Choosing moments to bound the energy of a C₁₀H₁₀ non-Kekulé diradical with one heptagon in the Pariser–Parr–Pople model

The molecule is C₁₀H₁₀, with the SMILES [CH2]C([CH2])=C1C=CC=CC=C1. Its 10 carbons, numbered in that order, have one π orbital each, and the 10 bonds are 1–2–3, 4–5–…–10, 2–4 and 4–10. The Hamiltonian is H = −t Σ hᵢⱼ + U Σ nᵢ↑nᵢ↓ + Σ Vᵢⱼ(nᵢ − 1)(nⱼ − 1), where hᵢⱼ = Σσ (c†ᵢσ cⱼσ + h.c.) hops along a bond. Here t = 2.4 eV and U = 11.13 eV. The geometry is idealized as flat, with bonds of 1.4 Å, regular rings, radial bonds from the rings and 120° angles in the chains; 1–2–4–5 is trans. The last sum has each pair of atoms once. At r Å apart, Vᵢⱼ is the Mataga–Nishimoto form U/(1 + Ur/14.4) rounded to 0.01 eV, which at the shortest distances gives 5.35 eV at 1.40 Å, 3.93 eV at 2.37 Å and 3.87 eV at 2.425 Å.

E₀ is the lowest energy of this finite lattice model with 10 π electrons. Which of nine families of constraints raise a lower bound on it most?

Bounds are rounded outwards (lower ones down, upper ones up), and in the table of candidates, shares between 1.5% and 2% are rounded down. Unless stated otherwise, gaps and percentages come from the printed numbers.

The Hückel levels are −5.239, −4.002, −2.993, −2.400, 0, 0.926, 1.068, 3.220, 4.325 and 5.094 eV, so 10 free electrons close a shell below a gap of 0.926 eV, at a total of −29.27 eV. With the interaction, the best determinant found, with Sᶻ = 1, gives E₀ ≤ −15.126 eV, and a Lanczos vector of spin 1 over 63,504 determinants gives E₀ ≤ −17.052 eV. Their difference, 1.926 eV, serves as the correlation energy.

A ground state makes the matrix ⟨A†B⟩ positive semidefinite for A, B in any list of operators, and has ⟨A†(Σnᵢ − 10)⟩ = 0, so the least ⟨H⟩ under these conditions is a lower bound. The first list has 1, cᵢσ, nᵢ, nᵢ↑nᵢ↓, cᵢ↑cᵢ↓, the spins Sᵢ and their adjoints. Averaging over spin rotations and the symmetry (1↔3, 5↔10, 6↔9, 7↔8) leaves 183 unknown moments, and the bound is −28.291 eV. No state has the optimal moments found. They make atom 2 empty, single and double with probabilities p₀ = 0.000, p₁ = 1.000 and p₂ = 0.000, for which Cauchy–Schwarz limits √(⟨h₁₂⟩² + ⟨h₂₃⟩² + ⟨h₂₄⟩²) to √(8p₁)(√p₀ + √p₂) = 0.00, yet they have √(1.278² + 1.278² + 0.800²) = 1.98.

At atom 2 the equations of motion are
  [c₂↑, H] = −2.4c₁↑ − 2.4c₃↑ − 2.4c₄↑ + 11.13n₂↓c₂↑ + φc₂↑,
  [n₂↓c₂↑, H] = 11.13n₂↓c₂↑ + φn₂↓c₂↑ − 2.4(n₂↓c₁↑ − S⁻₂c₁↓ + c†₁↓c₂↑c₂↓) − 2.4(n₂↓c₃↑ − S⁻₂c₃↓ + c†₃↓c₂↑c₂↓) − 2.4(n₂↓c₄↑ − S⁻₂c₄↓ + c†₄↓c₂↑c₂↓),
where φ = 5.35(n₁ − 1) + 5.35(n₃ − 1) + 5.35(n₄ − 1) + 3.93(n₅ − 1) + … is the potential of the other atoms.
They suggest some of these nine candidates, each taken together with adjoints, spin-rotated images and i ↔ j:
- Hubbard operators: nᵢ↓cᵢ↑ on the 10 atoms
- hops: Σσ c†ᵢσ cⱼσ on the 10 bonds
- singlet pairs: cᵢ↑cⱼ↓ − cᵢ↓cⱼ↑ on the 10 bonds
- spin-dressed electrons: Sᶻᵢcⱼ↑ + S⁻ᵢcⱼ↓ on the 10 bonds
- charge-dressed electrons: nᵢcⱼ↑ on the 10 bonds
- spin twists: Sᵢ×Sⱼ on the 10 bonds
- spin-dressed Hubbard operators: Sᶻᵢ(nⱼ↓ − ½)cⱼ↑ + S⁻ᵢ(nⱼ↑ − ½)cⱼ↓ on the 10 bonds
- distant charge dressings: nᵢcₖ↑ on the 12 pairs i, k two bonds apart
- three-site density matrices: ρ ⪰ 0 on the 12 connected triples

Each round tries every candidate left. The table gives the share of the remaining gap that it closes, and the best is kept. A row ends when its family is kept. We stop after six rounds. Figures for sets whose bounds aren't printed use unrounded values.

candidate | round 1 | round 2 | round 3 | round 4 | round 5 | round 6
Hubbard operators | 66%
hops | 42% | 16% | 4% | 11% | 1.5% | 6%
singlet pairs | 40% | 0% | 0% | 0% | 0% | 0.2%
spin-dressed electrons | 0% | 28% | 32%
charge-dressed electrons | 45% | 34%
spin twists | 0% | 0% | 0% | 4% | 3% | 0%
spin-dressed Hubbard operators | 0% | 6% | 14% | 6% | 8% | 9%
distant charge dressings | 0.2% | 22% | 25% | 25%
three-site density matrices | 59% | 30% | 16% | 20% | 14%

round | added | moments | largest block | seconds for the kept set | E₀ ≥ | gap/correlation energy
1 | Hubbard operators | 254 | 12 | 0.09 | −20.903 | 200%
2 | charge-dressed electrons | 503 | 23 | 0.3 | −19.576 | 131%
3 | spin-dressed electrons | 889 | 34 | 1.5 | −18.780 | 90%
4 | distant charge dressings | 1508 | 46 | 5.3 | −18.342 | 67%
5 | three-site density matrices | 1777 | 46 | 8.0 | −18.160 | 58%
6 | spin-dressed Hubbard operators | 2361 | 57 | 18 | −18.063 | 52%

The spin-dressed electrons work together with the Hubbard operators: they raise the bound by under 0.001 eV in round 1, but by 1.068 eV in round 2. Once the Hubbard operators are in, the gain from three-site density matrices falls from 6.576 eV to 1.161 eV. Leaving one family out of the final set multiplies its gap by 1.40 (Hubbard operators), 1.39 (charge-dressed electrons), 1.36 (spin-dressed electrons), 1.31 (distant charge dressings), 1.17 (three-site density matrices) and 1.10 (spin-dressed Hubbard operators).

Here are some uncertified moments of the optima found, beside the symmetry-averaged trial state's. Spin correlations are left out where the energy needn't fix them yet.

moment | round 1 | round 2 | round 6 | trial state
⟨n₁⟩ | 1.005 | 1.007 | 1.002 | 1.006
⟨n₂⟩ | 1.015 | 1.010 | 1.003 | 1.007
⟨n₄⟩ | 0.990 | 0.986 | 1.004 | 1.034
⟨n₅⟩ | 0.996 | 0.999 | 0.998 | 0.965
⟨n₆⟩ | 0.998 | 0.997 | 0.998 | 1.017
⟨n₇⟩ | 0.999 | 0.999 | 0.998 | 0.991
⟨n₁↑n₁↓⟩ | 0.069 | 0.073 | 0.087 | 0.087
⟨n₂↑n₂↓⟩ | 0.179 | 0.179 | 0.172 | 0.174
⟨n₄↑n₄↓⟩ | 0.151 | 0.146 | 0.159 | 0.171
⟨n₅↑n₅↓⟩ | 0.132 | 0.128 | 0.139 | 0.136
⟨n₆↑n₆↓⟩ | 0.137 | 0.133 | 0.142 | 0.152
⟨n₇↑n₇↓⟩ | 0.137 | 0.131 | 0.140 | 0.144
⟨h₁₂⟩ | 1.184 | 1.175 | 1.132 | 1.116
⟨h₂₄⟩ | 0.822 | 0.781 | 0.779 | 0.792
⟨h₄₅⟩ | 1.066 | 1.059 | 1.026 | 0.898
⟨h₅₆⟩ | 1.219 | 1.181 | 1.165 | 1.369
⟨h₆₇⟩ | 1.143 | 1.132 | 1.095 | 0.773
⟨h₇₈⟩ | 1.205 | 1.153 | 1.151 | 1.450
⟨S₁·S₂⟩ | – | – | −0.279 | −0.276
⟨S₂·S₄⟩ | – | – | −0.137 | −0.132
⟨S₄·S₅⟩ | – | – | −0.254 | −0.161
⟨S₅·S₆⟩ | – | – | −0.312 | −0.363
⟨S₆·S₇⟩ | – | – | −0.284 | −0.109
⟨S₇·S₈⟩ | – | – | −0.309 | −0.397

With the multipliers checked in interval arithmetic, the families kept give −18.063 ≤ E₀ ≤ −17.052 eV. For the plain Hubbard model on the same graph, in units of t, here is the bracket with the first list and Hubbard operators, and the share of it that one more family closes.

model | Hubbard, U = 1t | Hubbard, U = 2t | Hubbard, U = 4t
E₀ ≤ | −9.728 | −7.888 | −5.397
E₀ ≥ | −10.129 | −8.696 | −6.604
hops | 0% | 0% | 0%
singlet pairs | 0% | 0% | 0%
spin-dressed electrons | 58% | 52% | 50%
charge-dressed electrons | 9% | 10% | 14%
spin twists | 0% | 0% | 0%
spin-dressed Hubbard operators | 5% | 12% | 23%
distant charge dressings | 16% | 10% | 5%
three-site density matrices | 27% | 20% | 22%